Boundary terms in a cluster bound for the Hubbard model on the two-leg ladder at n = 1

Spin-½ electrons move on an infinite one-dimensional lattice with sites A and B in each cell. Each cell's bonds, with the far end's cell offset in brackets, are of two types:
  α (legs): A–A(1), B–B(1), with t = 1
  β (rungs): A–B, with t = 2
Each site has three bonds.

  H = −Σ_bonds t T_ij + Σ_sites (U/2) q_i²,

with T_ij = Σ_σ (c†_iσ c_jσ + h.c.) and q_i = n_i − 1. Here U = 3. There is n = 1 electron per site, and e is the ground-state energy per site.

Take the cluster A0 B0 A1 B1 A2, with sites numbered 1 to 5 in that order. Sites are named by position, so B1 is site B of cell 1. Which equalities between the means of equivalent operators raise its lower bound on e most, once the weights of H's own terms are optimized?

Bounds are rounded outwards (lower ones down, upper ones up). Gaps and percentages come from the printed numbers.

Averaging a ground state over the lattice's symmetries keeps its energy and gives equivalent terms equal means. All sites are equivalent. So if a cluster operator h has the same total coefficient, for each type of term, as one cell of H, then 2e = ⟨h⟩, which is at least the lowest level λ of h over all sectors of particle number and Sᶻ. Particle–hole symmetry makes a chemical potential unnecessary. A cluster's means refer to the lowest state of h, or to a mixture if there are several. The cluster has the bonds α 13 24 35, β 12 34. Equal weights give
  h = −(2/3)(T_13 + T_24 + T_35) − (T_12 + T_34) + 0.6(q_1² + q_2² + q_3² + q_4² + q_5²),
and e ≥ −1.7064. The largest sector has 100 states. Some of the means that should agree are (uncertified)
  q_1² 0.344, q_2² 0.363, q_3² 0.384, q_4² 0.292, q_5² 0.251;
  T_13 0.271, T_24 0.444, T_35 1.305;
  T_12 1.713, T_34 1.334.
The optimized weights round to
  h = −0.94 T_13 − 0.89 T_24 − 0.17 T_35 − 0.88 T_12 − 1.12 T_34 + 0.26 q_1² + 0.86 q_2² + 1.38 q_3² + 0.51 q_4² − 0.01 q_5².
With 0, 1, 2, … electrons the lowest levels are about 3.00, 0.23, −2.14, −2.72, −2.981, −2.985, −2.981, −2.72, −2.14, 0.23, 3.00. The proved minimum gives e ≥ −2.9850/2 = −1.4925. A separate certificate, not shown, has less rounded coefficients, and its own minimum over all particle numbers gives −1.4921.

Upper bounds come from trial states. Uncorrelated sites, filled at random so as to minimize just the on-site terms, have energy 0. A Hartree–Fock state in a doubled cell (local spins up to 0.24, hardly any net spin) gives e ≤ −1.3112. Matrix-product states of bond dimension 16, 40 and 100 give e ≤ −1.4098, −1.4124 and −1.4127. A gap is the distance from a lower bound to −1.4127, relative to the energy 1.4127 gained over the uncorrelated sites.

If operators F and G are equivalent in the lattice, a multiple of F − G may be added to h, and the best one forces ⟨F⟩ = ⟨G⟩. We write S_i for the spin at i, P_ij = c†_i↑ c†_i↓ c_j↓ c_j↑ + h.c., X_ij = Σ_σ (c†_iσ c_jσ + h.c.)(n_i,−σ − ½), Y_ij = Σ_σ (c†_iσ c_jσ + h.c.)(n_i,−σ − n_j,−σ)² and S_ij = ½ c†_i σ c_j + h.c. (σ being the Pauli matrices). For the five types of operator whose means disagree most, among simple ones on up to three orbitals, imposing just the most violated relation gives
  S_1·S_23 − S_3·S_45, with mean 0.297: e ≥ −1.4731;
  X_14 − X_45, with mean 0.208: e ≥ −1.4587;
  S_5·S_23 − S_2·S_45, with mean 0.171: e ≥ −1.4855;
  q_4² T_35 − q_1² T_24, with mean 0.162: e ≥ −1.4688;
  Y_24 − Y_35, with mean 0.120: e ≥ −1.4846.
Each step below makes such trials and keeps the best, reoptimizing all coefficients. An arrow is a translation, and ~ another symmetry.
step | F | G | their sites | ⟨F⟩, ⟨G⟩ before | both after | lower bound | its rise as a share of the starting gap
1 | X_14 | X_45 | A0 B1 ~ B1 A2 | 0.189, −0.019 | 0.126 | −1.4587 | 42%
2 | S_2·S_14 | S_3·S_45 | B0 A0 B1 ~ A1 B1 A2 | −0.016, −0.129 | −0.066 | −1.4535 | 6.5%
3 | S_5·S_23 | S_2·S_45 | A2 B0 A1 ~ B0 B1 A2 | 0.282, 0.147 | 0.207 | −1.4520 | 1.9%
4 | S_4·S_23 | S_1·S_23 | B1 B0 A1 ~ A0 B0 A1 | 0.037, −0.005 | 0.006 | −1.4508 | 1.5%
5 | X_41 | X_54 | B1 A0 ~ A2 B1 | 0.124, 0.042 | 0.113 | −1.4501 | 0.9%
6 | q_4 q_5 | q_1 q_4 | B1 A2 ~ A0 B1 | −0.011, −0.028 | −0.021 | −1.4493 | 1.0%
7 | q_3 T_14 | q_3 T_45 | A1 A0 B1 ~ A1 B1 A2 | −0.153, −0.170 | −0.161 | −1.4488 | 0.6%
8 | q_5 T_23 | q_2 T_45 | A2 B0 A1 ~ B0 B1 A2 | 0.076, 0.055 | 0.062 | −1.4483 | 0.6%
9 | P_45 | P_14 | B1 A2 ~ A0 B1 | −0.018, −0.023 | −0.021 | −1.4482 | 0.1%

At step 2 the largest mismatch, 0.217 between X_23 and X_54, would have gained 0.0031, against 0.0052 for the one kept.

Optimizing the weights of H's terms imposes 7 relations and gives −1.4921. Whole families, with R_kij = c†_k↑ c†_k↓ (c_i↓ c_j↑ + c_j↓ c_i↑) + h.c., add to that:
family | more relations | lower bound | share of that gap closed
+ X_ij | 6 | −1.4540 | 48%
+ S_k·S_ij | 6 | −1.4542 | 48%
+ q_k² T_ij | 11 | −1.4586 | 42%
+ q_k² S_i·S_j | 17 | −1.4769 | 19%
+ R_kij | 6 | −1.4787 | 17%
+ q_i² q_j² | 5 | −1.4818 | 13%
+ q_k T_ij | 6 | −1.4823 | 12%
+ Y_ij | 3 | −1.4843 | 10%
+ P_ij | 5 | −1.4862 | 7.4%
+ q_i q_j | 5 | −1.4866 | 6.9%
+ S_i·S_j | 5 | −1.4887 | 4.3%
+ the families on up to two orbitals together | 29 | −1.4473 | 56%
+ the families on up to three orbitals together | 75 | −1.4467 | 57%
The first eight families' largest mismatches at the optimized weights are X_14 0.189 against X_45 −0.019; S_1·S_23 0.077 against S_3·S_45 −0.220; q_4² T_35 0.191 against q_1² T_24 0.029; q_4² S_2·S_5 −0.041 against q_3² S_2·S_5 −0.054; R_123 0.197 against R_345 0.147; q_2² q_4² 0.113 against q_3² q_5² 0.091; q_3 T_45 −0.147 against q_1 T_23 −0.197; Y_24 0.515 against Y_35 0.395.
The last row took 1 s from a warm start, and the nine chosen relations reach 97% of its gain over their starting point.

The gap 0.0340 of the best bound splits among the terms of H by the difference of their uncertified means:
term | coefficient per site | mean in the bound | in the best trial state | part of the gap
q_i² | 1.5 | 0.3001 | 0.3014 | 0.002
T_ij on α bonds | −1 | 0.5016 | 0.1166 | 0.385
T_ij on β bonds | −1 | 1.3951 | 1.7482 | −0.353

Result: −1.4467 ≤ e ≤ −1.4127, a gap of 2.4%. The lower bound comes from adding the families on up to three orbitals together, by a separate certificate that is not shown. The best mean-field energy found, −1.3112, is too high by 0.1015 to 0.1355.